The ground-state spin of Fe₁₆ as a sawtooth ring of 8 triangles

All 16 sites are Fe³⁺ (s = 5/2). H = Σ J Sᵢ·Sⱼ over 24 bonds (model values, cm⁻¹):
J = 30 on 1–3, 1–15, 3–5, 5–7, 7–9, 9–11, 11–13, 13–15
J = 20 on 1–2, 1–16, 2–3, 3–4, 4–5, 5–6, 6–7, 7–8, 8–9, 9–10, 10–11, 11–12, 12–13, 13–14, 14–15, 15–16
Without diagonalizing, which total spin from 0 to 40 has the least energy E(S)? M is the total Sᶻ.

Bounds are rounded outwards (lower ones down, upper ones up). Differences and the percentage come from the printed bounds.

Lieb–Mattis fails on the loop 1–2–3–1, with its 3 antiferromagnetic bonds. A best collinear state turns 3, 7, 11, 15 down and frustrates 1–2, 1–16, 4–5, 5–6, 8–9, 9–10, 12–13, 13–14, for an energy −3500 + 2×1000 = −1500 and |M| = 20. Others tie with it at |M| = 0, 5, 10 and 15.

S(A) sums the spins on the sites A, and a ⊗ b → c gives the sizes of two spins and of their sum. In a coupled state Sᵢ acts as gᵢS(A) (projection theorem), with g = 1 at first. Joining A to B adds the energy K times the product S(A)·S(B), where K = Σ J gᵢgⱼ over the bonds between them:
  Align S(1,5,9,13) to 10: g = 1/4.
  Align S(2,4,6,8,10,12,14,16) to 20: g = 1/8.
  Align S(3,7,11,15) to 10: g = 1/4.
  S(1,5,9,13) with S(3,7,11,15), 10 ⊗ 10 → 6: product (42 − 110 − 110)/2 = −89, K = 8×30×(1/4)×(1/4) = 15, energy −1335; g scales by 1/2 and 1/2.
  S(1,3,5,7,9,11,13,15) with S(2,4,6,8,10,12,14,16), 6 ⊗ 20 → 14: product (210 − 42 − 420)/2 = −126, K = 16×20×(1/8)×(1/8) = 5, energy −630.
So min E ≤ −1335 − 630 = −1965, with S = 14. A matrix-product state certifies E(1) ≤ −2138. Any sector with a lower bound above that is out.

Split H − 100M into solvable pieces and their symmetry images, whose minima add up to a lower bound. M′ is a piece's own M:
  5 S₁·S(3,15) is least at 5/2 ⊗ 5 → 5/2: 5×(−15) = −75 [8 images]
  10 S(1,2,3)² − 50M′ is least at spin 3/2: 10×3.75 − 50×(3/2) = −37.5 [8 images]
Bonds in several pieces get their full J: 20 + 2×5 = 30 on 1–3 (and bonds equivalent by symmetry). The pieces' fields total 2×50 = 100 on 1, 3, 5, 7, 9, 11, 13, 15; 50 on 2, 4, 6, 8, 10, 12, 14, 16. The field missing on single spins costs at most 8×50×(5/2) = 1000. Subtract the squares' s(s+1) terms, 2100. The sum is −8×75 − 8×37.5 − 1000 − 2100 = −4000, so at M = S, E(S) ≥ −4000 + 100S. That reaches −2138 at S ≈ 18.62, and excludes S ≥ 19.

A moment bound minimizes ⟨H⟩ requiring only ⟨O†O⟩ ≥ 0 for spin polynomials O of a given degree (at degree 3, scalars and vectors on connected sites), and that S² acts as S(S+1) in the moments used. Optimality adds two facts about a sector's lowest state: ⟨[H, Sᵢ·Sⱼ×Sₖ]⟩ = 0, and ⟨[O, [H, O]]⟩ ≥ 0 for O = Σ c Sᵢ·Sⱼ. Certified bounds on E(S) (costs are for S = 1), with a dash where one wasn't run:
S | multiplets | degree 1 (12 moments, <0.1 s) ≥ | degree 2 (518, 1 s) ≥ | + optimality (518, 1 s) ≥ | + degree 3 (1435, 5 s) ≥ | trial ≤
0 | 1.7×10⁹ | −2566.7 | −2221.1 | −2211.8 | −2179.2 | −2137.8
1 | 4.9×10⁹ | −2566.7 | −2221.1 | −2211.9 | −2179.2 | −2138.0
2 | 7.9×10⁹ | −2566.7 | −2221.1 | −2212.0 | −2179.2 | −2134.8
3 | 1.0×10¹⁰ | −2566.7 | −2220.9 | −2212.1 | −2179.2 | −2135.6
4 | 1.2×10¹⁰ | −2566.7 | −2220.6 | −2212.0 | −2179.1 | −2136.3
5 | 1.4×10¹⁰ | −2566.7 | −2220.0 | −2211.8 | −2178.8 | −2135.5
6 | 1.4×10¹⁰ | −2566.7 | −2219.3 | −2211.3 | −2178.4 | −2135.7
7 | 1.4×10¹⁰ | −2566.7 | −2218.4 | −2210.5 | – | −2136.2
8 | 1.4×10¹⁰ | −2566.7 | −2217.5 | −2209.4 | – | −2134.9
9 | 1.3×10¹⁰ | −2566.7 | −2216.1 | −2207.8 | – | −2131.3
10 | 1.1×10¹⁰ | −2566.7 | −2214.2 | −2205.4 | – | −2130.6
11 | 1.0×10¹⁰ | −2566.7 | −2211.8 | −2201.4 | – | –
12 | 8.5×10⁹ | −2566.7 | −2207.2 | −2194.8 | – | –
13 | 7.0×10⁹ | −2566.7 | −2197.0 | −2184.1 | – | –
14 | 5.6×10⁹ | −2566.7 | −2178.9 | −2166.8 | – | −1965.0
15 | 4.3×10⁹ | −2566.7 | −2150.2 | −2139.7 | – | –
16 | 3.3×10⁹ | −2562.9 | −2109.2 | – | – | –
17 | 2.4×10⁹ | −2544.6 | −2054.9 | – | – | –
18 | 1.7×10⁹ | −2511.4 | −1986.7 | – | – | –
The spins not listed are already excluded.

Degree 1 removes none; degree 2 removes S = 16, 17 and 18; optimality removes none; degree 3 removes none. E(1) is enclosed to 41.2 cm⁻¹ (1.9% of 2138). The bounds don't decide among S = 0 to 15. The trial energy for S = 0 is 0.2 cm⁻¹ above that for 1, and E(0) is enclosed to 41.4.

Uncertified mean ⟨Sᶻᵢ⟩ at M = S = 1 in the last relaxation (trial state in brackets): −0.06 (−0.06) on {1,3,5,7,9,11,13,15}, 0.19 (0.19) on {2,4,6,8,10,12,14,16}. Over all sites they add up to M, apart from rounding.